Testing a trial state with one node for a sum of exponentials

(a) A particle in three dimensions has H = −∇² + V with V = −8e^(−r) − 6e^(−2r) (ħ²/2m = 1). E₀ < E₁ < … are its levels among s states. On u = rψ, with u(0) = 0, H acts as −u″ + Vu. Put z = 1 − e^(−r) ∈ (0, 1), so that z′ = 1 − z and V = −14 + 20z − 6z². The state u = (z − 9/20)φ with φ = z e^(−r) has as many nodes as the eigenfunction of E₁, and mean energy C. Prove or refute the claim E₁ ≤ C.
(b) As in (a), with V = −8e^(−r) − 10e^(−2r) (which becomes −18 + 28z − 10z²) and u = (z − 5/12)φ in place of (z − 9/20)φ.

Bounds are rounded outwards (lower ones down, upper ones up), and C is rounded towards E₁. Gaps and percentages come from the rounded numbers as printed.

(a) The variational principle covers the trial state only if it is orthogonal to the exact lowest state. Here u′/φ = −9/(20z) + 29/10 − 3z. Averaging over the normalized φ², ⟨zⁿ⁺¹⟩/⟨zⁿ⟩ = (n + 3)/(n + 5), so ⟨1/z²⟩ = 6, ⟨1/z⟩ = 2, ⟨z⟩ = 3/5, ⟨z²⟩ = 2/5, ⟨z³⟩ = 2/7 and ⟨z⁴⟩ = 3/14. Then
  norm = ⟨81/400 − 9z/10 + z²⟩ = 81/400 − 27/50 + 2/5 = 1/16
  kinetic = ⟨81/(400z²) − 261/(100z) + 1111/100 − 87z/5 + 9z²⟩ = 243/200 − 261/50 + 1111/100 − 261/25 + 18/5 = 53/200
  potential = ⟨−567/200 + 333z/20 − 6643z²/200 + 127z³/5 − 6z⁴⟩ = −567/200 + 999/100 − 6643/500 + 254/35 − 9/7 = −1117/7000
so C = (53/200 − 1117/7000)/(1/16) = 1476/875 > 1.686.

Let ξ = P exp(−∫W dr) have one node. States that vanish at ξ's node form a subspace of codimension one, on which Barta's argument works on each side, so E₁ ≥ inf U with U = Hξ/ξ = V + W′ − W² + (2WP′ − P″)/P. W is chosen to cancel the pole, and primes mean d/dr. Take P = z − 2/3 and W = −1/z + 53z/30 − 2z²/5. Then
  2WP′ − P″ = −2/z + 3 + 38z/15 − 13z²/3 + 4z³/5 = (3/z − 19z/5 + 4z²/5)(z − 2/3)
  V + W′ − W² = −1/z − 87/10 + 499z/30 − 7489z²/900 + 106z³/75 − 4z⁴/25
  U = 2/z − 87/10 + 77z/6 − 6769z²/900 + 106z³/75 − 4z⁴/25
  z(U + 7/50) = 2 − 214z/25 + 77z²/6 − 6769z³/900 + 106z⁴/75 − 4z⁵/25 = (1 − z)[(z − 2/3)²[(4/25)(z − 13/4)² + 131/50] + (1/2)(z − 107/300)² + 917/60000] + 1/180 ≥ 0
so E₁ ≥ −7/50 = −0.14.

A second Ritz value is always an upper bound. Take φ = z e^(−r/10) and the orthogonal χ = (z − 15/16)φ. Matrix elements are taken as (g, Hh) = ∫(g′h′ + Vgh). Averaging over the normalized φ², ⟨zⁿ⁺¹⟩/⟨zⁿ⟩ = 5(n + 3)/(5n + 16), so ⟨1/z²⟩ = 33/25, ⟨1/z⟩ = 11/10, ⟨z⟩ = 15/16, ⟨z²⟩ = 25/28, ⟨z³⟩ = 625/728 and ⟨z⁴⟩ = 9375/11284. Then
  (φ, Hφ) = ⟨1/z² − 11/(5z) − 1279/100 + 20z − 6z²⟩ = 33/25 − 121/50 − 1279/100 + 75/4 − 75/14 = −87/175
  (φ, Hχ) = ⟨−15/(16z²) + 65/(16z) + 2461/320 − 761z/25 + 205z²/8 − 6z³⟩ = −99/80 + 143/32 + 2461/320 − 2283/80 + 5125/224 − 1875/364 = 469/4160
  (χ, Hχ) = ⟨225/(256z²) − 1455/(256z) + 841/1024 + 9951z/320 − 167563z²/3200 + 125z³/4 − 6z⁴⟩ = 297/256 − 3201/512 + 841/1024 + 29853/1024 − 167563/3584 + 78125/2912 − 28125/5642 = −38349/1444352
  ‖χ‖² = ⟨225/256 − 15z/8 + z²⟩ = 225/256 − 225/128 + 25/28 = 25/1792
The Ritz values solve (E + 87/175)(E + 38349/20150) = 1539727/1690000, so E₀ ≤ −67713/56420 − √((198321/282100)² + 1539727/1690000) < −2.385 and E₁ ≤ −67713/56420 + √((198321/282100)² + 1539727/1690000) < −0.014. That is less than C, so the claim is true here.

So −0.140 ≤ E₁ ≤ −0.014, a gap of 5.1% of the spacing E₁ − E₀ (2.47). Numerically (uncertified) E₁ ≈ −0.0626. On the same scale the lower bound misses it by 3.1%, and the upper by 2.0%.

(b) Here u′/φ = −5/(12z) + 17/6 − 3z. Averaging over the normalized φ², ⟨zⁿ⁺¹⟩/⟨zⁿ⟩ = (n + 3)/(n + 5), so ⟨1/z²⟩ = 6, ⟨1/z⟩ = 2, ⟨z⟩ = 3/5, ⟨z²⟩ = 2/5, ⟨z³⟩ = 2/7 and ⟨z⁴⟩ = 3/14. Then
  norm = ⟨25/144 − 5z/6 + z²⟩ = 25/144 − 1/2 + 2/5 = 53/720
  kinetic = ⟨25/(144z²) − 85/(36z) + 379/36 − 17z + 9z²⟩ = 25/24 − 85/18 + 379/36 − 51/5 + 18/5 = 89/360
  potential = ⟨−25/8 + 715z/36 − 3101z²/72 + 109z³/3 − 10z⁴⟩ = −25/8 + 143/12 − 3101/180 + 218/21 − 15/7 = −499/2520
so C = (89/360 − 499/2520)/(53/720) = 248/371 > 0.66.

Take P = z − 19/30 and W = 5z/3 − 133/(135z). Then
  2WP′ − P″ = −266/(135z) + 401/135 + 7z/3 − 10z²/3 = (28/(9z) + 2/9 − 10z/3)(z − 19/30)
  V + W′ − W² = 266/(18225z²) − 133/(135z) − 1057/81 + 79z/3 − 115z²/9
  U = 266/(18225z²) + 287/(135z) − 1039/81 + 23z − 115z²/9
  z²(U + 7/15) = 266/18225 + 287z/135 − 5006z²/405 + 23z³ − 115z⁴/9 = (1 − z)[(115/9)z(z − 2/5)² + 1/81 + 38z/405] + 41/18225 ≥ 0
so E₁ ≥ −7/15 > −0.47.

Take φ = z e^(−r/4) and the orthogonal χ = (z − 6/7)φ. Averaging over the normalized φ², ⟨zⁿ⁺¹⟩/⟨zⁿ⟩ = 2(n + 3)/(2n + 7), so ⟨1/z²⟩ = 15/8, ⟨1/z⟩ = 5/4, ⟨z⟩ = 6/7, ⟨z²⟩ = 16/21, ⟨z³⟩ = 160/231 and ⟨z⁴⟩ = 640/1001. Then
  (φ, Hφ) = ⟨1/z² − 5/(2z) − 263/16 + 28z − 10z²⟩ = 15/8 − 25/8 − 263/16 + 24 − 160/21 = −439/336
  (φ, Hχ) = ⟨−6/(7z²) + 29/(7z) + 523/56 − 627z/16 + 256z²/7 − 10z³⟩ = −45/28 + 145/28 + 523/56 − 1881/56 + 4096/147 − 1600/231 = 1675/6468
  (χ, Hχ) = ⟨36/(49z²) − 258/(49z) + 13/196 + 1053z/28 − 53535z²/784 + 316z³/7 − 10z⁴⟩ = 135/98 − 645/98 + 13/196 + 3159/98 − 17845/343 + 50560/1617 − 6400/1001 = −32447/588588
  ‖χ‖² = ⟨36/49 − 12z/7 + z²⟩ = 36/49 − 72/49 + 16/21 = 4/147
The Ritz values solve (E + 439/336)(E + 32447/16016) = 2805625/1138368, so E₀ ≤ −11437/6864 − √((8641/24024)² + 2805625/1138368) < −3.27 and E₁ ≤ −11437/6864 + √((8641/24024)² + 2805625/1138368) < −0.05. That is less than C, so the claim is true here.

So −0.47 ≤ E₁ ≤ −0.05, a gap of 13% of the spacing E₁ − E₀ (3.30). Numerically (uncertified) E₁ ≈ −0.147. On the same scale the lower bound misses it by 9.8%, and the upper by 2.9%.